Lehmann's bounds on three ¹A₁ levels of Li₂⁴⁺ beside two charges −1 (regular tetrahedron, R = 0.8 bohr)

Two electrons move in the continuum around fixed point charges: Li(1), Li(2), X(1) and X(2) form a regular tetrahedron of edge R, where R = 0.8. In atomic units Ĥ = h₁ + h₂ + 1/r₁₂, with h = −∇²/2 − 3/r_Li(1) − 3/r_Li(2) + 1/r_X(1) + 1/r_X(2). Energies omit the Coulomb energy among the centres, −4·3/0.8 + 1/0.8 + 9/0.8 = −2.5. The point group is C2v, with Li(1) at (0.40, 0, 0.14), Li(2) at (−0.40, 0, 0.14), X(1) at (0, −0.40, −0.42) and X(2) at (0, 0.40, −0.42). In the sector ¹A₁ (totally symmetric), the levels are E₀ ≤ E₁ ≤ …, with each multiplet counted once. Enclose the lowest few together.

Energy bounds are rounded outwards (lower ones and ρ down, upper ones up), and certified gaps are rounded up. Heights above E₀ and their percentages come from the printed bounds.

The states of h below −0.368 are counted by the eigenvalues above 1 of its Birman–Schwinger kernel. Expanding that in 2024 Sturmians, with a bound on the rest, shows that eigenvalue number 32 is at most 0.972, so there are only 31: 13×a₁ + 8×b₁ + 7×b₂ + 3×a₂. Gaussian orbitals |i⟩ approximate those, and 3×a₁ + a₂ + b₂ + 2×b₁ more allow for correlation. Bounds on their residuals prove h ≥ Σ eᵢ|i⟩⟨i| − 0.368(1 − P), where P projects on all 38. These are the main ones used below, with their radius about the centre of |charge|, their mean inverse distance from each kind of centre (which shows where they sit) and their e:

orbital | √⟨r²⟩ | ⟨1/r_Li(1)⟩ | ⟨1/r_X(1)⟩ | e
1a₁ | 0.626 | 2.28 | 1.23 | −6.587
1b₁ | 0.827 | 2.07 | 1.06 | −4.020
2a₁ | 1.68 | 0.86 | 0.65 | −1.983
3a₁ | 1.8 | 0.72 | 0.72 | −1.567
4a₁ | 2.6 | 0.51 | 0.48 | −0.964
5a₁ | 3.6 | 0.41 | 0.34 | −0.898
6a₁ | 3.0 | 0.40 | 0.42 | −0.830

Without repulsion a configuration has its bare energy, the sum of its e. A state with an electron outside P is only known to lie above −6.587 − 0.368 = −6.955, a ceiling on every bound from these orbitals. Bazley's projection restores part of the repulsion: by Cauchy–Schwarz, 1/r₁₂ is at least the operator that is (Q r₁₂ Q)⁻¹ on a set Q of configurations and 0 elsewhere, so that replacement lowers every level.

Alone in Q, a configuration is lifted by 1/⟨r₁₂⟩, which is less than its true ⟨1/r₁₂⟩, while the others stay at their bare energies. The lowest few are:

sector | configuration | bare | ⟨r₁₂⟩ | bare + 1/⟨r₁₂⟩ | ⟨1/r₁₂⟩
¹A₁ | (1a₁)² | −6.587 − 6.587 = −13.174 | 0.7612 | −11.86 | 1.75
¹A₁ | 1a₁ 2a₁ | −6.587 − 1.983 = −8.570 | 1.499 | −7.90 | 0.902
¹A₁ | 1a₁ 3a₁ | −6.587 − 1.567 = −8.154 | 1.800 | −7.60 | 0.745
¹A₁ | (1b₁)² | −4.020 − 4.020 = −8.040 | 1.015 | −7.05 | 1.42
¹A₁ | 1a₁ 4a₁ | −6.587 − 0.964 = −7.551 | 2.442 | −7.14 | 0.507
¹A₁ | 1a₁ 5a₁ | −6.587 − 0.898 = −7.485 | 3.272 | −7.18 | 0.423
¹A₁ | 1a₁ 6a₁ | −6.587 − 0.830 = −7.417 | 2.928 | −7.08 | 0.403

That projection supplies a ρ ≤ Eₙ. Take the lowest n Ritz functions ψ of K correlated Gaussians, with upper bounds λ and residuals r = (Ĥ − λ)ψ. If their matrix of (Ĥ − x)(Ĥ − ρ) has k negative eigenvalues, then at least k levels lie between x and ρ, so Eₙ₋ₖ > x. That is Lehmann's bound. Even with half its kinetic energy, h is certified to stay above −11.6. So with T the electrons' kinetic energy and any s > 0, Ĥ + c ≥ (T + s)/2 for c = 23.2 + s/2. Dividing the product by Ĥ + c gives a weighted bound, in which (ρ + c)μ takes the place of ‖r‖² when x is near λ, for a certified μ ≥ 2⟨r|(T + s)⁻¹|r⟩. For comparison, "one by one" estimates the gap from applying that to single functions from the top down, each taking as its ρ the better of the result for the level above and Bazley's bound on it.

¹A₁ has 16·17/2 (a₁⊗a₁) + 10·11/2 (b₁⊗b₁) + 8·9/2 (b₂⊗b₂) + 4·5/2 (a₂⊗a₂) = 237 configurations. With Q made from the lowest orbitals:

orbitals | size of Q | E₀ ≥ | E₁ ≥ | E₂ ≥ | E₃ ≥
1 | 1 | −11.861 | −8.570 | −8.154 | −8.040
2 | 2 | −11.807 | −8.570 | −8.154 | −7.551
3 | 4 | −11.791 | −8.154 | −7.890 | −7.551
4 | 5 | −11.789 | −8.154 | −7.889 | −7.551
6 | 10 | −11.775 | −7.887 | −7.572 | −7.551
9 | 18 | −11.774 | −7.886 | −7.569 | −7.485
13 | 34 | −11.770 | −7.869 | −7.567 | −7.336
31 | 161 | −11.761 | −7.862 | −7.550 | −7.148
34 | 187 | −11.715 | −7.831 | −7.548 | −7.140
38 | 237 | −11.646 | −7.818 | −7.518 | −7.134

Take n = 3, ρ = −7.134, s = 5 and c = 25.7. In brackets is each Ritz value's gap to its weighted lower bound, with both rounded outwards:

K | λ₀ | λ₁ | λ₂ | seconds
6 | −11.241 (8.782) | −7.522 (9.473) | −7.285 (5.928) | 0.5
12 | −11.483 (1.853) | −7.692 (4.339) | −7.384 (3.541) | 1.1
24 | −11.517 (0.210) | −7.756 (1.957) | −7.463 (1.354) | 3.0
48 | −11.534 (0.045) | −7.777 (0.494) | −7.485 (0.602) | 8.1
96 | −11.5376 (0.0093) | −7.782 (0.079) | −7.492 (0.148) | 26
192 | −11.5383 (0.0019) | −7.783 (0.021) | −7.493 (0.042) | 97

At K = 192, the certified gaps compare with the estimates from the matrix's diagonal alone:

level | ‖r‖²/(ρ − λ) | unweighted gap | μ(ρ + c)/(ρ − λ) | weighted gap | one by one
E₀ | 2.46/4.4043 ≈ 0.56 | 0.67 | 0.000425·18.566/4.4043 ≈ 0.0018 | 0.0019 | 0.0020
E₁ | 1.77/0.649 ≈ 2.7 | 4.2 | 0.000715·18.566/0.649 ≈ 0.020 | 0.021 | 0.049
E₂ | 1.63/0.359 ≈ 4.5 | 3.0 | 0.000795·18.566/0.359 ≈ 0.041 | 0.042 | 0.041

level | leading configurations (uncertified) | best enclosure | height above E₀
E₀ | (1a₁)² 98% | [−11.5402, −11.5383] | —
E₁ | 1a₁ 2a₁ 88%, 1a₁ 5a₁ 6% | [−7.804, −7.783] | [3.7343, 3.7572] (±0.31%)
E₂ | 1a₁ 3a₁ 85%, 1a₁ 7a₁ 9% | [−7.518, −7.493] (Bazley's) | [4.0203, 4.0472] (±0.33%)